Raising a lower bound with batches of operators: 10 electrons in 8 orbitals of formaldehyde oxide with its C–O2 bond stretched to 1.75 Å

Formaldehyde oxide (CH₂O₂, SMILES C=[O+][O-], with its heavy atoms numbered from the left), with its C–O2 bond stretched from 1.25 to 1.75 Å. It lies in the xy plane. Bond lengths in Å: C–H5 1.08. We keep 10 electrons in 8 atom-centred combinations of RHF/cc-pVDZ orbitals, and freeze the other 14. They are 1 = sp(C→H5), 2 = s(H5), 3 = sp(C→O2), 4 = p(O2→C), 5 = pz(O2), 6 = p(O3), 7 = pz(O3), 8 = pz(C).

Let a_p and b_p remove an up and a down electron from orbital p, and E_pq = a_p†a_q + b_p†b_q. Then H = Σ h_pq E_pq + ½ Σ (pq|rs) (E_pq E_rs − δ_qr E_ps) is defined by these rounded integrals, with h_pq = h_qp and (pq|rs) = (qp|rs) = (rs|pq). Any others are set to zero. That can drop small repulsion integrals, apart from their mean field, which we add to h. With that and the rounding, this H is only a model of the active space. Energies are in millihartree.
h11 = −3474, h22 = −2649, h33 = −3664, h44 = −4429, h55 = −4239, h66 = −4044, h77 = −4035, h88 = −3257, h12 = −410, h13 = −166, h14 = 26, h16 = 3, h23 = −79, h24 = −13, h26 = −2, h34 = −197, h36 = −20, h46 = −74, h57 = −110, h58 = −5, h78 = −18
(11|11) = 828, (11|22) = 512, (11|33) = 595, (11|44) = 298, (11|55) = 272, (11|66) = 183, (11|77) = 181, (11|88) = 607, (22|22) = 808, (22|33) = 357, (22|44) = 220, (22|55) = 209, (22|66) = 145, (22|77) = 145, (22|88) = 377, (33|33) = 706, (33|44) = 406, (33|55) = 354, (33|66) = 230, (33|77) = 226, (33|88) = 565, (44|44) = 892, (44|55) = 758, (44|66) = 370, (44|77) = 362, (44|88) = 306, (55|55) = 810, (55|66) = 360, (55|77) = 363, (55|88) = 282, (66|66) = 787, (66|77) = 710, (66|88) = 193, (77|77) = 789, (77|88) = 191, (88|88) = 600
(12|12) = 16, (13|13) = 53, (14|14) = 2, (18|18) = 70, (23|23) = 9, (28|28) = 5, (34|34) = 11, (35|35) = 2, (38|38) = 56, (45|45) = 48, (46|46) = 5, (57|57) = 3, (58|58) = 2, (67|67) = 39
(11|12) = 12, (11|13) = 14, (11|14) = 10, (11|16) = 8, (11|34) = −5, (11|36) = 2, (11|46) = −4, (11|57) = −3, (11|58) = −13, (11|78) = 8, (22|12) = 29, (22|13) = 7, (22|14) = 6, (22|16) = 4, (22|23) = −33, (22|24) = −2, (22|34) = −2, (22|46) = −3, (22|57) = −2, (22|58) = −4, (22|78) = 2, (33|12) = −16, (33|13) = 24, (33|16) = 4, (33|23) = 25, (33|34) = 16, (33|36) = 2, (33|46) = −7, (33|57) = −3, (33|58) = −3, (33|78) = 7, (44|12) = −5, (44|13) = 19, (44|14) = −15, (44|23) = 15, (44|24) = −4, (44|34) = −15, (44|36) = 4, (44|46) = −17, (44|57) = −5, (44|58) = −10, (55|12) = −3, (55|13) = 17, (55|14) = −12, (55|23) = 12, (55|24) = −3, (55|34) = −18, (55|36) = 3, (55|46) = −10, (55|57) = −4, (55|58) = −13, (66|12) = −4, (66|14) = −8, (66|23) = 9, (66|26) = −4, (66|34) = −3, (66|36) = 8, (66|46) = −3, (66|58) = −3, (66|78) = 2, (77|12) = −3, (77|14) = −8, (77|23) = 8, (77|26) = −4, (77|34) = −3, (77|36) = 7, (77|46) = −3, (77|58) = −3, (77|78) = 2, (88|12) = −7, (88|13) = 8, (88|14) = 6, (88|16) = 4, (88|23) = 13, (88|34) = 2, (88|46) = −4, (88|57) = −2, (88|58) = −9, (88|78) = 8
(12|13) = 2, (12|23) = −5, (13|14) = −4, (13|23) = −4, (13|34) = 3, (13|58) = 2, (15|18) = −4, (17|18) = 2, (18|28) = 3, (18|35) = 3, (18|38) = 29, (18|45) = 3, (18|48) = 2, (23|34) = 2, (28|38) = 3, (34|58) = 3, (35|38) = 5, (38|45) = 8, (45|47) = −2, (45|67) = 3, (46|57) = 2

E₀ is the lowest energy of this finite-basis H for 10 electrons with total spin 0. ⟨H⟩ is linear in the moments γ_pq = ⟨E_pq⟩ and Γ(pq|rs) = ⟨E_pq E_rs⟩ − δ_qr γ_ps, the spin-free one- and two-electron reduced density matrices (RDMs). As H is real, we can take the state to be real, with γ_pq = γ_qp and Γ(pq|rs) = Γ(rs|pq) = Γ(qp|sr). Minimizing ⟨H⟩ over all values of the moments that meet a chosen set of necessary conditions is a semidefinite program, and gives a lower bound (the variational 2-RDM method, or bootstrap).

Our operators are the excitations E_pq, the triplet excitations M_pq = √6 b_p†a_q, the singlet pairs S_pq = b_q a_p + b_p a_q, the triplet pairs T_pq = √6 a_q a_p, the hole pairs S† and T†, and c_p = √2 a_p and c†. The square roots only clear fractions. Averaging a state over all directions of its spin leaves γ and Γ unchanged, so we always do so, for trial states too. Then γ and Γ determine the averages of our operators' products.

The N-representability conditions that we impose are:
- Sum rules, two for the number of electrons and one for the total spin: Σ γ_pp = 10, Σ_r Γ(pq|rr) = 9γ_pq and Σ_r Γ(pr|rq) = −3γ_pq.
- Box bounds: 0 ≤ γ_pp ≤ 2, 0 ≤ Γ(pp|qq) ≤ 4, and any other γ is within ±1 and Γ within ±2.
- ⟨A†A⟩ ≥ 0 for each single operator A above.
- The square O†O has ⟨O†O⟩ ≥ 0 for every real combination O of the operators in a chosen basis, so that their moment matrix ⟨A†B⟩ is positive semidefinite. It has a block for each type of operator, and the constant 1 counts as type E. Complete blocks give the P (S, T), Q (S†, T†) and G (E, M) conditions.

This H is small enough to diagonalize, so we do that first. To make a trial state, we take the main kets of the exact lowest state, and optimize and round their amplitudes. This trial state, which we don't normalize, gives an upper bound. In its kets, pq creates the singlet pair a_p†b_q† + a_q†b_p†, and pp creates a_p†b_p†.
ψ = 50|11 44 58 66 77⟩ − 49|12 34 55 66 78⟩ + 49|12 34 58 66 77⟩ + 48|12 44 58 66 77⟩ + 46|11 34 58 66 77⟩ − 45|11 34 55 66 78⟩ − 40|11 44 55 66 78⟩ − 39|12 44 55 66 78⟩ − 35|22 34 55 66 78⟩ + 34|22 34 58 66 77⟩ + 33|11 34 55 66 77⟩ + 31|22 44 58 66 77⟩ + 30|12 34 55 66 77⟩ + 27|11 33 55 66 77⟩ + 26|12 33 55 66 77⟩ − 26|22 44 55 66 78⟩ − 24|12 36 44 58 77⟩ − 23|12 33 55 66 78⟩ − 22|11 36 44 58 77⟩ + 21|11 44 55 66 77⟩ − 20|11 33 55 66 78⟩ + 19|22 33 55 66 77⟩ − 19|22 33 55 66 78⟩ + 19|22 34 55 66 77⟩ + 18|12 33 58 66 77⟩ + 18|12 44 55 66 77⟩ − 18|22 36 44 58 77⟩ + 16|11 33 58 66 77⟩ − 15|11 36 44 55 77⟩ + 15|12 33 46 55 77⟩ + 14|11 33 46 55 77⟩ + 14|11 44 66 77 88⟩ − 14|12 36 44 55 77⟩ + 14|12 44 66 77 88⟩ + 14|22 33 58 66 77⟩ + 13|11 44 57 66 88⟩ + 13|12 44 57 66 88⟩ + 11|22 33 46 55 77⟩ + 10|12 33 46 58 77⟩ + 10|12 36 44 55 78⟩ + 10|22 44 55 66 77⟩ + 10|22 44 66 77 88⟩ + 9|11 33 46 58 77⟩ + 9|11 36 44 55 78⟩ − 9|22 36 44 55 77⟩ + 9|22 44 57 66 88⟩ + 8|11 38 45 66 77⟩ + 8|12 34 57 66 88⟩ + 8|12 38 45 66 77⟩ + 8|22 33 46 58 77⟩ + 7|11 34 57 66 88⟩ + 7|11 34 66 77 88⟩ + 7|12 34 66 77 88⟩ + 7|22 36 44 55 78⟩ − 6|11 38 47 55 66⟩ − 6|12 38 47 55 66⟩ + 6|22 34 57 66 88⟩ + 6|22 38 45 66 77⟩ − 5|11 33 46 55 78⟩ − 5|12 33 46 55 78⟩ + 5|22 34 66 77 88⟩ − 5|22 38 47 55 66⟩ + 5|23 44 58 66 77⟩ − 5|24 33 58 66 77⟩ + 4|11 26 44 58 77⟩ − 4|11 38 44 56 77⟩ − 4|12 38 44 56 77⟩ + 4|13 44 58 66 77⟩ − 4|14 33 58 66 77⟩ − 4|22 33 46 55 78⟩ + 4|24 33 55 66 78⟩ − 3|11 24 58 66 77⟩ − 3|11 36 44 77 88⟩ − 3|12 36 44 77 88⟩ + 3|14 33 55 66 78⟩ + 3|18 25 34 66 77⟩ + 3|18 25 44 66 77⟩ − 3|18 27 34 55 66⟩ − 3|22 38 44 56 77⟩ + 2|11 24 55 66 78⟩ + 2|11 26 34 58 77⟩ + 2|11 34 55 66 88⟩ + 2|12 33 44 55 77⟩ + 2|12 33 57 66 88⟩ + 2|12 34 55 66 88⟩ + 2|12 44 55 66 88⟩ − 2|16 22 44 58 77⟩ − 2|23 44 55 66 78⟩ + |12 33 44 58 77⟩ − |12 36 44 57 88⟩ + |12 38 44 55 67⟩ − |16 22 34 58 77⟩
Its energy is U ≈ −22981.320, and its correlation energy, counted from the determinant of its most occupied natural orbitals, is 169. The orbitals hold 1.13, 0.87, 0.84, 1.27, 1.49, 1.89, 1.60 and 0.91 electrons. By the gap we mean U minus the lower bound, and by a gain or loss a rise or fall of the lower bound. We also solve with complete blocks beforehand, and use that bound and E₀ to judge our progress and decide when to stop.

We start with these operators in the basis:
Complete blocks: S†, T†
The bound is then −24237.

For a large molecule, one solve for each operator is too slow, so here we add batches of up to 10. A candidate is an operator or small group that would give its block a negative eigenvalue at the minimizer, and its square is that of the lowest eigenvector. In each round we shortlist up to 80 candidates, by cheap estimates that use ψ. Choices are made before rounding, and ties or very near ties are broken arbitrarily. Gains, losses and computed bounds follow from the rounded gaps, so a very small gain or loss shows as zero. Moments, matrix entries, weights and other diagnostics are each rounded from unrounded values, so they can disagree in the last digits, or show as zero when small. Numbers are computed in floating point unless they are called proved. Proved bounds are rounded outwards, and the windows between them come from the printed numbers, as do percentages. By the minimizer we mean the optimal moments, taken near their analytic centre if they aren't unique.

If a square averages to −v at the minimizer, forcing it up to zero should raise the bound by about kv²/2, where k is its stiffness. A new operator often gains more than that, since it allows other squares too. One extra solve gives the stiffness of every square: 1/k = gᵀ(∇²Φ)⁻¹g, where g is the gradient of that average with respect to the independent moments, and Φ = −μ Σ log det is the interior-point solver's barrier, summed over the blocks and scalar inequalities, at the central path's point with μ = gap/200.

Candidates can overlap, if they push the minimizer the same way. With C_ij = g_iᵀ(∇²Φ)⁻¹g_j, the overlap of two is C_ij/√(C_ii C_jj), and a batch's joint estimate is the maximum of w·v − wᵀCw/2 over weights w ≥ 0. We fill batches in several ways: by violation per operator, by estimate per operator, by whatever adds most to the joint estimate per operator, and by estimate within each of the two most promising blocks, if that gives a full batch that is new. To offset the factors √6, we divide the violations in blocks M, T and T† by 3 before comparing them. We then solve again for each batch and keep the best. The gains of single candidates and pairs are shown only for comparison, and the pairs are mostly those with the lowest and highest overlaps.

The dual solution is a certificate: it writes ⟨H⟩ as the bound plus nonnegative terms, such as weighted squares. A term's slack is its value in ψ, so the slacks add up to the gap and show where the bound, or ψ, falls short. In a tight certificate, an operator's square can therefore have a large weight only if the operator nearly annihilates ψ. A certificate's split into squares isn't unique, so squares that we quote in different places can come from different splits.

Round 1. The gap is 1256.
The candidates in any of the batches:
add | lowest eigenvector of the enlarged matrix | eigenvalue −v | eigenvector's square in ψ | k | kv²/2 | gain
E11, E22, E44, E55 | 0.5 E55 − 0.5 E11 − 0.5 E22 + 0.5 E44 | −2.3 | 0.27 | 250 | 661 | 442
M41, M42 | 0.7 M41 − 0.7 M42 | −3.0 | 0.03 | 64 | 288 | 234
M51, M52 | 0.7 M51 − 0.7 M52 | −3.0 | 0.02 | 50 | 225 | 137
S12, S22 | 0.7 S22 − 0.7 S12 | −2.0 | 0.05 | 230 | 460 | 251
T18, T28 | 0.7 T18 − 0.7 T28 | −2.4 | 0.05 | 100 | 288 | 90
Some pairs of them:
one | other | overlap | gain from both
E11, E22, E44, E55 | M41, M42 | 0.41 | 445
E11, E22, E44, E55 | M51, M52 | 0.57 | 446
M41, M42 | M51, M52 | −0.20 | 414
M41, M42 | S12, S22 | 0.23 | 329
The batches:
filled by | candidates | sum of estimates | joint estimate | gain
most violated | S12, S22; E11, E22, E44, E55; M41, M42; M51, M52 | 1634 | 910 | 479
highest estimates | S12, S22; E11, E22, E44, E55; T18, T28; M41, M42 | 1697 | 1118 | 546
best joint estimate | S12, S22; T18, T28; E11, E22, E44, E55; M41, M42 | 1697 | 1118 | 546
We keep E11, E22, E44, E55, M41, M42, S12, S22, T18 and T28. To see why E11 and E55 go together, note that E11|12 34 55 66 78⟩ = 0.5 E55|12 34 55 66 78⟩. So this ket of ψ is annihilated by E11 − 0.5 E55. Its square averages to 0.62 in ψ, against 1.7 for E11 alone. The new certificate has E55 in the square of E11 − 0.78 E44 + 0.68 E22 − 0.57 E55, with weight 93.

Round 2. The gap is 710.
Slack in each block or other part of the certificate, leaving out any that rounds to zero: single operators 65, E 27, S 1, S† 295, T 5, T† 317.
The off-diagonal moments that lower the minimizer's energy most, relative to ψ, are γ13 = 0.67 (0.06 in ψ; coefficient −332 in ⟨H⟩, counting every term with this moment), γ46 = 0.60 (0.26 in ψ; coefficient −148 in ⟨H⟩), Γ(18|83) = −0.74 (−0.03 in ψ; coefficient 58 in ⟨H⟩) and Γ(23|33) = −0.55 (0.02 in ψ; coefficient 50 in ⟨H⟩).
The candidates in any of the batches:
add | eigenvector | −v | in ψ | k | kv²/2 | gain
1 | 0.5 E44 + 0.4 E55 − 0.3 E11 − 0.7 + … | −0.084 | 0.12 | 5800 | 20 | 26
E13 | 0.6 E11 − 0.6 E13 + 0.3 E22 − 0.3 E55 + … | −0.66 | 0.28 | 140 | 30 | 22
E23 | 0.7 E23 + 0.5 E11 + 0.4 E22 − 0.3 E44 + … | −0.60 | 0.29 | 95 | 17 | 13
E33 | 0.6 E33 + 0.5 E11 − 0.5 E55 − 0.3 E44 + … | −0.81 | 0.42 | 250 | 82 | 67
E33, E88 | 0.5 E33 − 0.5 E55 − 0.5 E44 + 0.5 E88 + … | −1.3 | 0.40 | 310 | 262 | 239
E46 | 0.6 E46 − 0.5 E44 + 0.5 E11 − 0.4 E55 + … | −0.50 | 0.39 | 440 | 55 | 40
E57 | 0.6 E57 + 0.5 E11 − 0.5 E44 − 0.4 E55 + … | −0.30 | 0.18 | 520 | 23 | 23
E64 | 0.7 E64 − 0.5 E55 + 0.5 E11 − 0.2 E44 + … | −0.34 | 0.25 | 700 | 40 | 34
E66 | 0.7 E11 − 0.5 E66 + 0.5 E22 − 0.2 E44 + … | −0.35 | 0.14 | 250 | 15 | 12
E75 | 0.7 E75 − 0.6 E44 + 0.5 E11 − 0.1 E55 + … | −0.24 | 0.30 | 690 | 20 | 21
E77 | 0.7 E11 + 0.5 E22 − 0.4 E77 − 0.3 E44 + … | −0.12 | 0.079 | 390 | 3 | 4
E88 | 0.6 E88 − 0.6 E44 − 0.4 E55 + 0.3 E11 + … | −0.73 | 0.31 | 340 | 91 | 109
M43 | 0.7 M43 − 0.5 M41 + 0.5 M42 | −1.9 | 0.29 | 15 | 27 | 7
M63 | 0.7 M63 + 0.5 M41 − 0.5 M42 | −2.0 | 0.07 | 13 | 26 | 9
S11 | 0.8 S22 − 0.5 S11 − 0.2 S12 | −0.12 | 0.032 | 240 | 2 | 5
S13, S33 | 0.6 S33 − 0.6 S13 − 0.4 S12 + 0.3 S22 | −1.5 | 0.33 | 61 | 69 | 43
S14 | 0.7 S22 + 0.5 S14 − 0.5 S12 | −0.27 | 0.19 | 86 | 3 | 4
S18, S28 | 0.7 S18 − 0.7 S28 | −0.64 | 0.010 | 330 | 68 | 40
S18, S28, S38 | 0.7 S18 − 0.6 S28 − 0.5 S38 | −1.0 | 0.05 | 210 | 105 | 60
S23 | 0.7 S22 + 0.5 S23 − 0.4 S12 | −0.28 | 0.14 | 44 | 2 | 2
S33 | 0.6 S33 + 0.6 S22 − 0.5 S12 | −0.75 | 0.17 | 69 | 19 | 17
S34 | 0.7 S22 − 0.5 S12 − 0.5 S34 | −0.81 | 0.33 | 46 | 15 | 14
S36 | 0.7 S22 − 0.5 S12 + 0.5 S36 | −0.62 | 0.25 | 49 | 9 | 11
T38 | 0.6 T38 − 0.6 T18 + 0.5 T28 | −2.1 | 0.51 | 37 | 82 | 57
Some pairs of them:
one | other | overlap | gain from both
E46 | E64 | 0.81 | 44
E57 | E75 | 0.86 | 26
E88 | S11 | −0.31 | 124
E88 | T38 | 0.01 | 152
The batches:
filled by | candidates | sum of estimates | joint estimate | gain
most violated | S34; E33; S13, S33; E88; T38; E13; M63; M43; S36 | 431 | 282 | 335
highest estimates | E33, E88; T38; E46; E64; S18, S28, S38; S13, S33 | 613 | 411 | 374
best joint estimate | E33, E88; T38; S18, S28; S33; E66; S11; E77; E46 | 506 | 541 | 412
block E only | E33, E88; E46; E64; E13; E57; 1; E75; E23; E66 | 482 | 280 | 413
block S only | S18, S28, S38; S13, S33; S34; S36; S14; S11; S23 | 205 | 159 | 154
We keep the constant, E13, E23, E33, E46, E57, E64, E66, E75 and E88.

Round 3. The gap is 297.1.
Slack by part: single operators 16, E 116, S 2, S† 121, T 1, T† 41.
Off the diagonal, the energy is lowered most by γ13 = 0.28 (0.06 in ψ; coefficient −332 in ⟨H⟩), γ34 = 0.96 (0.84 in ψ; coefficient −394 in ⟨H⟩), Γ(38|38) = −0.41 (0.00 in ψ; coefficient 56 in ⟨H⟩) and Γ(18|81) = −0.84 (−0.55 in ψ; coefficient 70 in ⟨H⟩).
The candidates in any of the batches:
add | eigenvector | −v | in ψ | k | kv²/2 | gain
E12 | 0.6 E12 − 0.5 E11 + 0.4 E22 + 0.3 E13 + … | −0.24 | 0.15 | 470 | 14 | 25.0
E14 | 0.6 E14 + 0.5 E23 − 0.4 E13 + 0.3 E33 + … | −0.63 | 0.28 | 92 | 18 | 26.1
E21 | 0.6 E22 − 0.5 E21 − 0.3 E11 − 0.3 E23 + … | −0.28 | 0.19 | 600 | 24 | 27.9
E24 | 0.6 E24 − 0.5 E23 + 0.4 E13 − 0.3 E33 + … | −0.74 | 0.26 | 89 | 24 | 30.0
E31 | 0.6 E31 − 0.5 E23 − 0.4 E33 + 0.4 E22 + … | −0.40 | 0.61 | 96 | 7.7 | 9.9
E31, E42 | 0.6 E42 + 0.5 E31 − 0.3 E23 − 0.3 E33 + … | −1.1 | 0.34 | 33 | 20 | 31.9
E32 | 0.6 E32 − 0.5 E13 − 0.4 E22 + 0.4 E33 + … | −0.54 | 0.64 | 73 | 11 | 11.1
E34 | 0.6 E33 − 0.5 E34 − 0.3 E44 + 0.3 E88 + … | −0.28 | 0.23 | 320 | 13 | 23.7
E42 | 0.7 E42 + 0.4 E13 − 0.4 E33 + 0.3 E22 + … | −0.56 | 0.53 | 41 | 6.4 | 6.0
E43 | 0.6 E43 − 0.6 E44 + 0.3 E33 − 0.2 E55 + … | −0.40 | 0.062 | 510 | 41 | 66.7
E63 | 0.7 E63 + 0.4 E44 − 0.3 E22 + 0.2 E66 + … | −0.21 | 0.11 | 240 | 5.3 | 14.5
M23 | 0.6 M23 − 0.6 M41 + 0.6 M42 | −1.2 | 0.51 | 6.2 | 4.5 | 2.4
S11 | 0.7 S22 − 0.7 S11 + 0.1 S12 | −0.20 | 0.010 | 350 | 7.0 | 12.0
S13 | 0.7 S22 + 0.6 S13 − 0.4 S12 | −0.38 | 0.20 | 61 | 4.4 | 3.6
S18, S28 | 0.7 S28 − 0.7 S18 | −0.58 | 0.010 | 90 | 15 | 7.6
S23 | 0.7 S22 − 0.6 S23 − 0.4 S12 | −0.50 | 0.14 | 130 | 16 | 11.9
S24 | 0.7 S22 + 0.5 S24 − 0.4 S12 | −0.22 | 0.17 | 64 | 1.5 | 2.2
S33 | 0.6 S33 + 0.6 S22 − 0.4 S12 | −0.88 | 0.18 | 15 | 5.8 | 2.9
S33, S34, S58, S88 | 0.6 S33 + 0.5 S22 − 0.4 S34 − 0.4 S12 + … | −1.7 | 0.09 | 27 | 39 | 14.2
S34 | 0.7 S22 − 0.5 S12 − 0.5 S34 | −0.57 | 0.28 | 20 | 3.2 | 2.6
T38 | 0.7 T28 − 0.6 T18 + 0.4 T38 | −0.16 | 0.16 | 66 | 0.8 | 1.6
Some pairs of them:
one | other | overlap | gain from both
E12 | S13 | −0.40 | 34.8
E31 | E32 | 0.88 | 30.6
E31, E42 | S33, S34, S58, S88 | 0.60 | 49.8
M23 | S34 | 0.97 | 2.6
The batches:
filled by | candidates | sum of estimates | joint estimate | gain
most violated | S33; E24; E14; S34; E42; E32; S23; M23; E43; E31 | 137.6 | 74 | 109.5
highest estimates | E43; E24; E21; E14; S23; E12; E34; E32; E31, E42 | 181 | 90 | 176.8
best joint estimate | E43; E21; E24; S18, S28; S33, S34, S58, S88; T38 | 143.8 | 139 | 133.9
block S only | S23; S33, S34, S58, S88; S18, S28; S11; S13; S24 | 82.9 | 88 | 91.3
block E only | E43; E24; E21; E14; E12; E34; E32; E31, E42; E63 | 170.3 | 86 | 179.9
We keep E12, E14, E21, E24, E31, E32, E34, E42, E43 and E63. The operator E21 − 1.1 E22 takes an electron from the antibonding combination of sp(C→H5) and s(H5), φ1 − 1.1φ2 (where φ_p is orbital p), which holds only 0.02 electrons. So its square averages to only 0.074 in ψ, against 1.7 for E21 alone. The new certificate has E21 in the square of E22 − 0.63 E21 + 0.63 E12 + 0.1 + …, with weight 174, and its cross terms with E21 supply −242 of the coefficient −820 of γ12 in ⟨H⟩.

Round 4. The gap is 117.2.
Slack by part: single operators 4, E 20, S† 81, T† 12.
Terms with most slack, taking at most one from each block: the square of S11† + 0.78 S88† + 0.62 S33† + 0.62 S13† + … with weight 19 has 38; the square of E11 + 0.82 E22 + 0.72 E88 − 2.35 + … with weight 194 has 11.
Off the diagonal, the energy is lowered most by Γ(38|38) = −0.43 (0.00 in ψ; coefficient 56 in ⟨H⟩), Γ(18|18) = −0.31 (0.00 in ψ; coefficient 70 in ⟨H⟩) and Γ(18|83) = −0.25 (−0.03 in ψ; coefficient 58 in ⟨H⟩).
The candidates in any of the batches:
add | eigenvector | −v | in ψ | k | kv²/2 | gain
E18, E81, E82 | 0.6 E82 − 0.6 E81 − 0.5 E18 | −0.50 | 0.12 | 57 | 7.1 | 10.6
E26 | 0.4 E26 − 0.3 E24 − 0.3 E13 + 0.3 E23 + … | −0.19 | 0.14 | 92 | 1.7 | 2.7
E35, E38, E83, E84 | 0.5 E83 + 0.5 E38 − 0.5 E84 − 0.4 E35 | −0.83 | 0.24 | 29 | 10 | 7.5
E38, E54, E83 | 0.6 E54 + 0.6 E83 + 0.5 E38 | −0.54 | 0.20 | 66 | 10 | 7.4
E41 | 0.7 E42 − 0.6 E41 − 0.2 E31 + 0.2 E32 + … | −0.091 | 0.015 | 410 | 1.7 | 2.9
E58 | 0.5 E58 + 0.4 E88 − 0.3 E31 + 0.3 E22 + … | −0.20 | 0.11 | 71 | 1.4 | 7.6
E61 | 0.8 E61 − 0.3 E33 + 0.3 E42 + 0.2 E22 + … | −0.21 | 0.041 | 110 | 2.4 | 4.0
E62 | 0.8 E62 + 0.4 E33 − 0.3 E31 − 0.2 E11 + … | −0.22 | 0.046 | 90 | 2.2 | 2.7
S18, S28 | 0.7 S18 − 0.7 S28 | −0.40 | 0.012 | 66 | 5.3 | 5.9
S18, S28, S38 | 0.7 S18 − 0.6 S28 + 0.4 S38 | −0.48 | 0.049 | 79 | 9.1 | 8.4
S33, S34, S58, S88 | 0.5 S88 + 0.4 S33 + 0.4 S22 − 0.4 S58 + … | −1.6 | 0.14 | 60 | 77 | 23.8
S38, S48 | 0.8 S38 − 0.5 S48 | −0.34 | 0.058 | 49 | 2.8 | 2.6
S58 | 0.7 S22 − 0.5 S12 − 0.5 S58 | −0.41 | 0.28 | 28 | 2.4 | 2.8
S78 | 0.7 S22 − 0.5 S12 + 0.4 S78 | −0.32 | 0.25 | 22 | 1.1 | 1.1
S88 | 0.6 S22 + 0.6 S88 − 0.5 S12 | −0.65 | 0.040 | 27 | 5.7 | 6.3
Some pairs of them:
one | other | overlap | gain from both
E18, E81, E82 | S18, S28 | 0.72 | 10.6
E26 | E61 | 0.62 | 5.3
E38, E54, E83 | S58 | −0.48 | 14.4
E61 | E62 | 0.85 | 5.0
The batches:
filled by | candidates | sum of estimates | joint estimate | gain
most violated | S88; S58; S78; E62; E61; E35, E38, E83, E84; E58 | 25.2 | 34 | 30.7
highest estimates | S33, S34, S58, S88; E38, E54, E83; S18, S28, S38 | 96.1 | 89 | 29.9
best joint estimate | S33, S34, S58, S88; E61; E41; S18, S28; S38, S48 | 89.2 | 97 | 39.3
block E only | E38, E54, E83; E61; E18, E81, E82; E62; E41; E26 | 25.1 | 27 | 31.8
We keep E41, E61, S18, S28, S33, S34, S38, S48, S58 and S88. The operator E41 − 1.1 E42 takes an electron from the antibonding combination of sp(C→H5) and s(H5), φ1 − 1.1φ2, which holds only 0.02 electrons. So its square averages to only 0.017 in ψ, against 0.41 for E41 alone. The new certificate has E41 in the square of E42 − 0.89 E41 + 0.62 E55 − 1.27 + …, with weight 19, and its cross terms with E41 supply −22 of the coefficient −24 of Γ(14|55) in ⟨H⟩.

Round 5. The gap is 77.9.
Terms with most slack: the square of S11† + 0.56 S13† + 0.48 S88† + 0.43 S12† + … with weight 41 has 11; the square of E11 + 0.79 E33 + 0.74 E88 − 2.39 + … with weight 180 has 9.
Off the diagonal, the energy is lowered most by γ13 = 0.11 (0.06 in ψ; coefficient −332 in ⟨H⟩), Γ(18|38) = −0.20 (0.00 in ψ; coefficient 58 in ⟨H⟩), γ46 = 0.31 (0.26 in ψ; coefficient −148 in ⟨H⟩) and Γ(18|83) = −0.13 (−0.03 in ψ; coefficient 58 in ⟨H⟩).
The candidates in any of the batches:
add | eigenvector | −v | in ψ | k | kv²/2 | gain
E38, E45, E81, E82 | 0.5 E81 − 0.5 E82 + 0.5 E38 + 0.5 E45 | −0.37 | 0.12 | 36 | 2.5 | 2.4
E58 | 0.5 E58 + 0.4 E88 − 0.3 E55 + 0.3 E22 + … | −0.19 | 0.085 | 110 | 2.0 | 6.8
E71, E72 | 0.8 E72 − 0.7 E71 | −0.13 | 0.004 | 160 | 1.4 | 1.4
E78 | 0.5 E78 + 0.4 E33 − 0.3 E88 − 0.3 E57 + … | −0.18 | 0.094 | 83 | 1.3 | 4.7
E85 | 0.5 E88 − 0.4 E85 + 0.3 E32 − 0.3 E22 + … | −0.14 | 0.15 | 110 | 1.1 | 2.8
E87 | 0.4 E88 + 0.4 E57 + 0.4 E87 + 0.3 E33 + … | −0.12 | 0.13 | 160 | 1.2 | 2.6
S11 | 0.7 S88 + 0.5 S11 − 0.3 S12 − 0.3 S58 + … | −0.12 | 0.046 | 87 | 0.6 | 0.8
S13 | 0.7 S88 + 0.6 S13 − 0.4 S58 − 0.1 S34 + … | −0.38 | 0.22 | 36 | 2.6 | 3.2
S14, S24 | 0.6 S88 + 0.5 S24 − 0.5 S14 − 0.3 S58 + … | −0.73 | 0.076 | 20 | 5.3 | 4.6
S23 | 0.7 S88 − 0.6 S23 − 0.4 S58 − 0.1 S34 + … | −0.48 | 0.22 | 22 | 2.5 | 3.0
S25 | 0.8 S18 − 0.6 S28 − 0.3 S25 − 0.09 S48 + … | −0.040 | 0.055 | 1500 | 1.2 | 1.8
S26 | 0.8 S88 + 0.3 S22 − 0.3 S58 − 0.3 S26 + … | −0.068 | 0.11 | 220 | 0.5 | 1.3
S44 | 0.7 S88 − 0.5 S34 + 0.4 S44 − 0.3 S58 + … | −0.15 | 0.067 | 94 | 1.1 | 1.5
S55 | 0.8 S88 − 0.4 S58 − 0.2 S34 + 0.2 S55 + … | −0.053 | 0.10 | 350 | 0.5 | 1.2
S56 | 0.8 S38 − 0.5 S48 + 0.2 S18 + 0.1 S56 + … | −0.028 | 0.066 | 1100 | 0.4 | 1.0
S78 | 0.9 S88 + 0.2 S78 − 0.2 S58 − 0.2 S34 + … | −0.066 | 0.079 | 200 | 0.4 | 1.2
T38 | 0.7 T28 − 0.6 T18 + 0.2 T38 | −0.077 | 0.079 | 300 | 0.9 | 1.4
Some pairs of them:
one | other | overlap | gain from both
S11 | S13 | −0.62 | 7.6
S13 | S23 | 0.83 | 4.4
S14, S24 | S23 | 0.82 | 4.7
S56 | S78 | −0.16 | 2.3
The batches:
filled by | candidates | sum of estimates | joint estimate | gain
most violated | S23; S13; S14, S24; E58; E78; S44; E85; S11; E87 | 17.7 | 16 | 32.7
highest estimates | S13; S14, S24; S23; E58; E78; S25; E87; S44; E85 | 18.3 | 11 | 27.6
best joint estimate | S13; S11; E58; S14, S24; S44; E87; S25; S56; T38 | 15.3 | 19 | 24.5
block S only | S13; S14, S24; S23; S25; S44; S11; S26; S55; S78 | 14.7 | 15 | 16.3
block E only | E58; E78; E87; E85; E71, E72; E38, E45, E81, E82 | 9.5 | 6.7 | 24.4
We keep E58, E78, E85, E87, S11, S13, S14, S23, S24 and S44.

Round 6. The gap is 45.2.
Terms with most slack: the square of E11 + 0.93 E88 + 0.86 E33 − 2.63 + … with weight 167 has 6; the square of S18† + 0.82 S38† + 0.61 S28† + 0.48 S48† + … with weight 45 has 3.7; the square of T56† + 0.71 T68† + 0.64 T67† − 0.39 T45† + … with weight 17 has 2.1.
Off the diagonal, the energy is lowered most by γ13 = 0.10 (0.06 in ψ; coefficient −332 in ⟨H⟩), γ46 = 0.31 (0.26 in ψ; coefficient −148 in ⟨H⟩), Γ(18|81) = −0.63 (−0.55 in ψ; coefficient 70 in ⟨H⟩) and Γ(18|83) = −0.08 (−0.03 in ψ; coefficient 58 in ⟨H⟩).
The candidates in any of the batches:
add | eigenvector | −v | in ψ | k | kv²/2 | gain
E26 | 0.5 E24 + 0.4 E22 − 0.3 E23 − 0.2 E26 + … | −0.015 | 0.027 | 1200 | 0.1 | 0.5
E36 | 0.4 E32 − 0.4 E33 + 0.3 E44 − 0.2 E36 + … | −0.012 | 0.016 | 1700 | 0.1 | 0.8
E62 | 0.8 E62 − 0.5 E61 + 0.2 E32 − 0.2 E31 + … | −0.044 | 0.020 | 400 | 0.4 | 1.0
E71, E72 | 0.8 E72 − 0.6 E71 | −0.10 | 0.004 | 170 | 0.9 | 0.6
S15, S25 | 0.5 S28 − 0.5 S18 + 0.4 S25 − 0.4 S15 + … | −0.10 | 0.027 | 33 | 0.2 | 0.3
S35, S45, S56 | 0.6 S35 − 0.5 S45 − 0.5 S18 + 0.4 S28 + … | −0.14 | 0.054 | 28 | 0.3 | 0.9
S55 | 0.6 S88 − 0.4 S58 − 0.3 S34 + 0.2 S55 + … | −0.065 | 0.091 | 140 | 0.3 | 0.6
S55, S57 | 0.4 S34 + 0.4 S58 − 0.4 S88 − 0.3 S55 + … | −0.16 | 0.10 | 29 | 0.4 | 0.8
S68 | 0.7 S38 − 0.4 S48 + 0.4 S18 + 0.2 S68 + … | −0.028 | 0.032 | 830 | 0.3 | 0.5
S78 | 0.6 S12 − 0.5 S88 − 0.4 S22 − 0.3 S78 + … | −0.12 | 0.10 | 21 | 0.2 | 0.5
T12, T23, T26 | T12 + 0.1 T23 − 0.09 T26 | −0.040 | 0.028 | 1600 | 1.3 | 2.0
Some pairs of them:
one | other | overlap | gain from both
E26 | S68 | 0.19 | 0.9
E36 | S35, S45, S56 | −0.11 | 1.7
E36 | S78 | 0.00 | 1.3
S15, S25 | S35, S45, S56 | 0.38 | 1.4
The batches:
filled by | candidates | sum of estimates | joint estimate | gain
most violated | S78; S55, S57; S15, S25; E71, E72; S35, S45, S56 | 2.0 | 1.6 | 2.6
highest estimates | E71, E72; T12, T23, T26; E62; S68; S55; S78; E26 | 3.5 | 3.1 | 5.4
best joint estimate | E71, E72; E62; S68; S55; T12, T23, T26; S78; E36 | 3.5 | 3.2 | 6.2
We keep E36, E62, E71, E72, S55, S68, S78, T12, T23 and T26. The operator E36 + 1.3 E46 puts an electron into the bonding combination of sp(C→O2) and p(O2→C), φ3 + 1.3φ4, which already holds 1.92 electrons. So its square averages to only 0.23 in ψ, against 1.2 for E36 alone.

With 60 operators added, the bound is −23020.3 and the gap is 39.0. We stop here, because none of the batches that we try next would close even a twentieth of the gap.

To judge what completing one block would gain, we can add up kv²/2 over the negative eigenvectors that it would have at the last minimizer:
block | lowest eigenvalue | Σ kv²/2 | gain
E | −0.28 | 1.2 | 8.2
M | −0.47 | 2.8 | 10.2
S | −0.23 | 0.6 | 2.4
T | −0.21 | 0.3 | 0.4
Completing every block, which gives all of P, Q and G, would leave a gap of 23.28. Adding the T1 and T2 conditions as well, ⟨O†O + OO†⟩ ≥ 0 for every cubic O, would leave 10.32.

The sum-of-squares certificate for the conditions that we chose, rounded to rational numbers and verified in exact arithmetic, proves E₀ ≥ −23020.4. These are some of its main squares:
weight | operator | slack
359 | E22 + 0.37 E88 + 0.33 E11 − 2.27 + … | 2.0
245 | E11 + 0.64 E88 + 0.63 E33 − 2.69 + … | 2.6
218 | E44 + 0.82 E55 − 0.38 E43 − 2.7 + … | 2.2
86 | E33 + 0.4 E43 + 0.39 E88 − 1.99 + … | 1.2
77 | S12† + 0.71 S11† + 0.59 S22† + 0.17 S13† + … | 1.8
50 | S13† + 0.8 S23† + 0.38 S33† + 0.28 S11† + … | 1.4
The operator E44 − 1.3 E43 takes an electron from the antibonding combination of p(O2→C) and sp(C→O2), φ4 − 1.3φ3, which holds only 0.20 electrons. So its square averages to only 0.45 in ψ, against 2.0 for E44 alone.

With the trial state, we have proved −23020.4 ≤ E₀ ≤ −22981.3, a window of 39.1, or 23% of ψ's correlation energy. Our earlier diagonalization gave E₀ ≈ −22990.4, so the lower bound is off by 30.0 and the upper by 9.1.